Heisenberg triangular-lattice fragment of six spins with a staggered mode

With Pauli matrices X, Y, Z, and no cut-off on the quanta, whose energy is the unit,
H = h + a†a + gV(a + a†), g = 0.3,
h = 0.5(X₁X₂ + Y₁Y₂ + Z₁Z₂ + X₂X₃ + Y₂Y₃ + Z₂Z₃ + X₃X₄ + Y₃Y₄ + Z₃Z₄ + X₃X₆ + Y₃Y₆ + Z₃Z₆ + X₄X₅ + Y₄Y₅ + Z₄Z₅ + X₄X₆ + Y₄Y₆ + Z₄Z₆ + X₅X₆ + Y₅Y₆ + Z₅Z₆),
V = Z₁ − Z₂ + Z₃ − Z₄ + Z₅ − Z₆.
Enclose the lowest energy E.

Bounds are rounded outwards (lower ones down, upper ones up). Gaps come from the printed numbers.

h has the lowest level −5.202. With |A|² = A†A, dropping |a + gV|² leaves h − 0.09V² ≥ −7.217, where
V² = 6 − 2(Z₁Z₂ − Z₁Z₃ + Z₁Z₄ − Z₁Z₅ + Z₁Z₆ + Z₂Z₃ − Z₂Z₄ + Z₂Z₅ − Z₂Z₆ + Z₃Z₄ − Z₃Z₅ + Z₃Z₆ + Z₄Z₅ − Z₄Z₆ + Z₅Z₆).
The bound ignores the commutators
C = [h, V] = 2i(X₁Y₂ − Y₁X₂ − X₂Y₃ + Y₂X₃ + X₃Y₄ − Y₃X₄ + X₃Y₆ − Y₃X₆ − X₄Y₅ + Y₄X₅ + X₅Y₆ − Y₅X₆),
D = [V, C] = −8(X₁X₂ + Y₁Y₂ + X₂X₃ + Y₂Y₃ + X₃X₄ + Y₃Y₄ + X₃X₆ + Y₃Y₆ + X₄X₅ + Y₄Y₅ + X₅X₆ + Y₅Y₆),
C†C = 48 − 8(Z₁Z₂ − X₁X₃ − Y₁Y₃ + Z₂Z₃ − X₂X₄ − Y₂Y₄ − X₂X₆ − Y₂Y₆ + Z₃Z₄ + Z₃Z₆ + Z₄Z₅ + Z₅Z₆) + 16(X₃X₅ + Y₃Y₅ + X₄X₆ + Y₄Y₆) + 8(X₁Y₂X₃Y₄ − X₁Y₂Y₃X₄ − Y₁X₂X₃Y₄ + Y₁X₂Y₃X₄ + X₁Y₂X₃Y₆ − X₁Y₂Y₃X₆ − Y₁X₂X₃Y₆ + Y₁X₂Y₃X₆ − X₁Y₂X₄Y₅ + X₁Y₂Y₄X₅ + Y₁X₂X₄Y₅ − Y₁X₂Y₄X₅ + X₁Y₂X₅Y₆ − X₁Y₂Y₅X₆ − Y₁X₂X₅Y₆ + Y₁X₂Y₅X₆ + X₂Y₃X₄Y₅ − X₂Y₃Y₄X₅ − Y₂X₃X₄Y₅ + Y₂X₃Y₄X₅ − X₂Y₃X₅Y₆ + X₂Y₃Y₅X₆ + Y₂X₃X₅Y₆ − Y₂X₃Y₅X₆ − X₃X₄Y₅Y₆ − X₃Y₄Y₅X₆ − Y₃X₄X₅Y₆ − Y₃Y₄X₅X₆) + 16(X₃Y₄X₅Y₆ + Y₃X₄Y₅X₆).

Eigenstates have ⟨[H, Va]⟩ = ⟨(C − V)a − gV²⟩ = 0. Adding cg times this and its adjoint turns the square into |a + g(1 − c)V − gcC|², and leaves h − g²[(1 + c²)V² − c(1 − c)D + c²C†C]. Its lowest level, a lower bound on E for any c, is at least −7.042 at c = 0.05, −6.930 at 0.1, −6.880 at 0.15, −6.895 at 0.2 and −7.208 at 0.25 (near the best of eleven values tried, 10 ms in all). For c = 0.15 the operator is
h − 0.092025V² + 0.011475D − 0.002025C†C.

The adiabatic bound works with the coordinate q = (a + a†)/2 instead. The zero-point energy of an oscillator of frequency κ gives a†a ≥ (1 − κ²)q² − (1 − κ)/2, and what is left can be minimized at each q. The lowest level of h + 0.6qV is concave in q, so it lies above its chords, and its slope is at most 3.6 in size. At q = 0, ±0.4, …, ±2.4 it is at least −5.202, −5.716, −6.741, −7.934, −9.205, −10.522, −11.867. With κ = 0.1 the worst piece is −3.937 − 3.2925q + 0.99q² − 0.45, at q ≈ 1.663, so E ≥ −7.125. A finer and wider grid gives −7.123 at κ = 0.1, and a coherent state at q = 1.6 gives E ≤ −6.644.

Ritz gives −5.739 with 1 quantum, −6.069 with 2, −6.475 with 4, −6.6776 with 8 and −6.6859414 with 16. From below, E ≥ x if every 64×64 pivot Fₙ = h + n − x − (n + 1)g²VFₙ₊₁⁻¹V is positive, where a completed square shows Fₙ ≥ n/2 for large n. With that and Ritz at 28 quanta, E is in [−6.6859416, −6.6859415] (90 ms). Relative to the shift from h's level (≈ 1.48) the gaps are 36% (square), 13% (commutator) and 30% (adiabatic).

uncertified means | h | V² | D | C†C
lowest level at c = 0 | −4.79 | 26.94 | 45.66 | 44.41
at c = 0.15 | −4.49 | 29.67 | 38.28 | 46.24
Ritz state, with ⟨a†a⟩ ≈ 2.5 | −4.07 | 30.93 | 30.41 | 91.33

As g varies, with the lower bounds on the left:
g | square | commutator (c) | adiabatic (κ) | E | coherent state
0.075 | −5.301 | −5.265 (0.2) | −5.267 (0.88) | [−5.241, −5.240] | −5.201
0.15 | −5.621 | −5.482 (0.2) | −5.494 (0.5) | [−5.381, −5.380] | −5.201
0.225 | −6.228 | −5.951 (0.2) | −6.051 (0.2) | [−5.750, −5.749] | −5.602
0.3 | −7.217 | −6.880 (0.15) | −7.123 (0.1) | [−6.686, −6.685] | −6.644
0.45 | −10.623 | −10.403 (0.1) | −10.781 (0.05) | [−10.300, −10.299] | −10.287
0.6 | −15.959 | −15.814 (0.05) | −16.266 (0) | [−15.771, −15.770] | −15.762